Where the heavier nuclei go in HeH₅⁶⁺ as a piece of the triangular lattice

Sites 1–6 are fixed in the xy plane at (0,0), (0,2), (1,1), (3,1), (5,1) and (7,1), with x in units of 0.35 and y in units of 0.35√3. Arrangement I has He on 1; II has He on 3; III has He on 4; IV has He on 5; V has He on 6. The other sites hold protons. An electron in ℝ³ has H = −½Δ − Σ Zᵢ/rᵢ in atomic units, Zᵢ being the 6 charges and rᵢ its distances to them. How do I, II, III, IV and V rank by the ground energy E, and by E + U with the nuclear repulsion U?

Bounds are rounded outwards (lower ones down, upper ones up). Differences and the percentage come from the printed bounds.

First, each one's point group, its repulsion, and the upper bound from an atomic orbital exp(−Zᵢrᵢ) on the best site:
I (Cs): U = 6/0.7 + 5/√1.47 + 2/1.4 + 3/√3.43 + 1/2.1 + 3/√6.37 is in [17.4086, 17.4087]. Site 1 feels the potential 1/0.7 + 2/1.21 + 1/1.85 + 1/2.52 ≈ 4.02, and gives E ≤ −5.75.
II (C₂v): U = 8/0.7 + 3/√1.47 + 3/1.4 + 2/√3.43 + 2/2.1 + 2/√6.37 is in [18.8704, 18.8705]. Site 3 feels the potential 3/0.7 + 1/1.4 + 1/2.1 ≈ 5.48, and gives E ≤ −6.84.
III (C₂v): U = 7/0.7 + 5/√1.47 + 3/1.4 + 2/√3.43 + 1/2.1 + 2/√6.37 is in [18.6153, 18.6154]. Site 4 feels the potential 2/0.7 + 2/1.21 + 1/1.4 ≈ 5.22, and gives E ≤ −6.74.
IV (C₂v): U = 7/0.7 + 3/√1.47 + 3/1.4 + 4/√3.43 + 1/2.1 + 2/√6.37 is in [18.0456, 18.0457]. Site 5 feels the potential 2/0.7 + 1/1.4 + 2/1.85 ≈ 4.65, and gives E ≤ −6.22.
V (C₂v): U = 6/0.7 + 3/√1.47 + 3/1.4 + 2/√3.43 + 2/2.1 + 4/√6.37 is in [16.8057, 16.8058]. Site 6 feels the potential 1/0.7 + 1/1.4 + 1/2.1 + 2/2.52 ≈ 3.41, and gives E ≤ −5.19.

By Lieb's monotonicity theorem, E can't fall if none of the 15 distances shrinks. No matching of equal nuclei does that for any two of I, II, III, IV and V.

Write E = −k²/2. Relative to −½Δ + k²/2, each k/rᵢ has the eigenvalue 1/n on the nth shell of Sturmians (hydrogen orbitals with exponent k) about its site. Raising these to 1/(N+1) past shell N can only strengthen the attraction, and dropping them only weaken it, so finite matrices enclose E (Birman–Schwinger). The table has these enclosures, and how many of the 10 pairs they order.
N | I | II | III | IV | V | by E | by E+U | time
2 | [−7.54, −4.90] | [−8.08, −5.46] | [−7.86, −5.27] | [−7.70, −4.86] | [−7.32, −4.34] | 0 | 0 | 0.1 s
4 | [−6.68, −6.16] | [−7.32, −6.74] | [−7.17, −6.77] | [−6.78, −6.29] | [−6.17, −5.68] | 5 | 6 | 0.2 s
6 | [−6.58, −6.44] | [−7.21, −7.05] | [−7.101, −7.009] | [−6.68, −6.55] | [−6.06, −5.93] | 8 | 9 | 0.3 s
8 | [−6.550, −6.500] | [−7.182, −7.124] | [−7.085, −7.048] | [−6.654, −6.603] | [−6.031, −5.986] | 10 | 10 | 0.8 s
10 | [−6.543, −6.517] | [−7.173, −7.144] | [−7.080, −7.059] | [−6.646, −6.620] | [−6.024, −6.000] | 10 | 10 | 2.9 s

With the best bounds above, the differences in E are III − II in [0.064, 0.114], IV − III in [0.413, 0.460], I − IV in [0.077, 0.129] and V − I in [0.493, 0.543]. So II < III < IV < I < V. The widest enclosure is 2.6% of the least difference between II and V, 1.12. The differences in E + U are I − V in [0.059, 0.110], IV − I in [0.507, 0.561], III − IV in [0.109, 0.157] and II − III in [0.141, 0.192]. So V < I < IV < III < II.